A moment hierarchy for Fe₁₆Cr₈ as a ring of 8 diamonds

Sites 1, 4, 7, 10, 13, 16, 19, 22 are Cr³⁺ (s = 3/2); sites 2, 3, 5, 6, 8, 9, 11, 12, 14, 15, 17, 18, 20, 21, 23, 24 are Fe³⁺ (s = 5/2). H = Σ J Sᵢ·Sⱼ over 40 bonds (model values, cm⁻¹):
J = 20 on 2–3, 5–6, 8–9, 11–12, 14–15, 17–18, 20–21, 23–24
J = 12 on 1–2, 1–3, 1–23, 1–24, 2–4, 3–4, 4–5, 4–6, 5–7, 6–7, 7–8, 7–9, 8–10, 9–10, 10–11, 10–12, 11–13, 12–13, 13–14, 13–15, 14–16, 15–16, 16–17, 16–18, 17–19, 18–19, 19–20, 19–21, 20–22, 21–22, 22–23, 22–24
It has 1.8×10¹⁷ states and 4096 site symmetries. Enclose its ground-state energy E₀.

Bounds are rounded outwards (lower ones down, upper ones up). Gaps and percentages come from the printed bounds.

Luttinger–Tisza. As a matrix, J + diag(μ) ⪰ 0 for μ = 28.8 on {1,4,7,10,13,16,19,22} and 20 on {2,3,5,6,8,9,11,12,14,15,17,18,20,21,23,24}. Then H + ½Σ μSᵢ² is a sum of squares, and E₀ ≥ −½Σ μ s(s+1) = −½(8×28.8×3.75 + 16×20×8.75) ≥ −1832.0. With s² instead, unentangled states have ⟨H⟩ ≥ −1259.2.

Or split H into solvable pieces and their symmetry images, and add up the minima. S(A) sums the spins on the sites A:
  2 S₁·S(2,3,23,24) ≥ −2×(3/2)×(10 + 1) = −33 [8 images]
  5 S(1,2,3)² ≥ 5×(1/2)×(3/2) = 3.75 [16 images]
Pairs in several pieces get their full J: 10 + 2 = 12 on 1–2; 2×10 = 20 on 2–3 (and pairs equivalent by symmetry). Subtract the squares' s(s+1) terms, 80×3.75 + 160×8.75 = 1700. So E₀ ≥ −8×33 + 16×3.75 − 1700 = −1904. Luttinger–Tisza's optimum would make 5 S(1,2,3)² ≈ 0.7, below its minimum.

Matrix-product states of spin 0 keeping 10, 30, 100 and 300 multiplets (30 s) certify E₀ ≤ −1621.2, −1624.7, −1624.8 and −1624.8. From below, minimize ⟨H⟩ over moments that obey ⟨O†O⟩ ≥ 0 for O in a growing span of operators, and two commutator conditions that any ground state meets. Quadratics are Sᵢ·Sⱼ, Sᵢ×Sⱼ and the symmetric traceless tensors SᵢᵃSⱼᵇ (also with i = j). Gaps are relative to the best trial energy, −1624.8:
  the identity and the 24 spins, which is Luttinger–Tisza with the best μ (13 moments, <0.1 s): E₀ ≥ −1832.0, gap 13%
  + quadratics on the 40 bonds (105 moments, 0.2 s): E₀ ≥ −1662.6, gap 2.3%
  + quadratics on 80 pairs within distance 2 (205 moments, 0.4 s): E₀ ≥ −1656.3, gap 1.9%
  + quadratics on all 276 pairs (656 moments, 4 s): E₀ ≥ −1653.3, gap 1.8%
  + ⟨[H, Sᵢ·Sⱼ×Sₖ]⟩ = 0 (656 moments, 1 s): E₀ ≥ −1652.9, gap 1.7%
  + ⟨[O†, [H, O]]⟩ ≥ 0 (656 moments, 5 s): E₀ ≥ −1651.5, gap 1.6%
  + Sᵢ(Sⱼ·Sₖ) and Sᵢ·Sⱼ×Sₖ on connected sites (1146 moments, 7 s): E₀ ≥ −1646.3, gap 1.3%
So −68.60 ≤ E₀/24 ≤ −67.70. Entanglement gains at least −1259.2 + 1624.8 = 365.6 cm⁻¹, and the enclosure's width, 21.5, is 5.9% of that.

The quadratics gain 178.7 in reaching −1653.3. That bound falls to −1680.3 (15% of the gain lost) without Sᵢ·Sⱼ, falls to −1789.4 (76% of the gain lost) without Sᵢ×Sⱼ and falls to −1658.8 (3% of the gain lost) without the tensors.

Uncertified mean ⟨Sᵢ·Sⱼ⟩ in the last relaxation (trial state in brackets), for 224 of the 276 pairs:
  distance 1: −1.42 (−1.42) on 32 pairs like 1–2, −6.88 (−6.75) on 8 pairs like 2–3
  distance 2: 1.88 (1.87) on 8 pairs like 1–4, 0.47 (0.44) on 32 pairs like 2–5
  distance 3: −0.81 (−0.81) on 32 pairs like 1–5
  distance 4: 1.39 (1.38) on 8 pairs like 1–7, 0.35 (0.34) on 32 pairs like 2–8
  distance 5: −0.65 (−0.64) on 32 pairs like 1–8
  distance 6: 1.20 (1.19) on 8 pairs like 1–10
  distance 7: −0.59 (−0.58) on 32 pairs like 1–11
The pieces' gap of 17% arises as the trial state's unrounded correlations give 2 S₁·S(2,3,23,24) ≈ −11 against −33 and 5 S(1,2,3)² ≈ 10.4 against 3.75.

With ⟨H⟩ at most the trial energy, quadratics and commutators certify that in any ground state ⟨Sᵢ·Sⱼ⟩, averaged over the 32 pairs like 1–2, is in [−1.84, −1.05], out of [−5.25, 3.75]. Likewise S(S+1) ≤ 24.6, so the total spin is at most 4.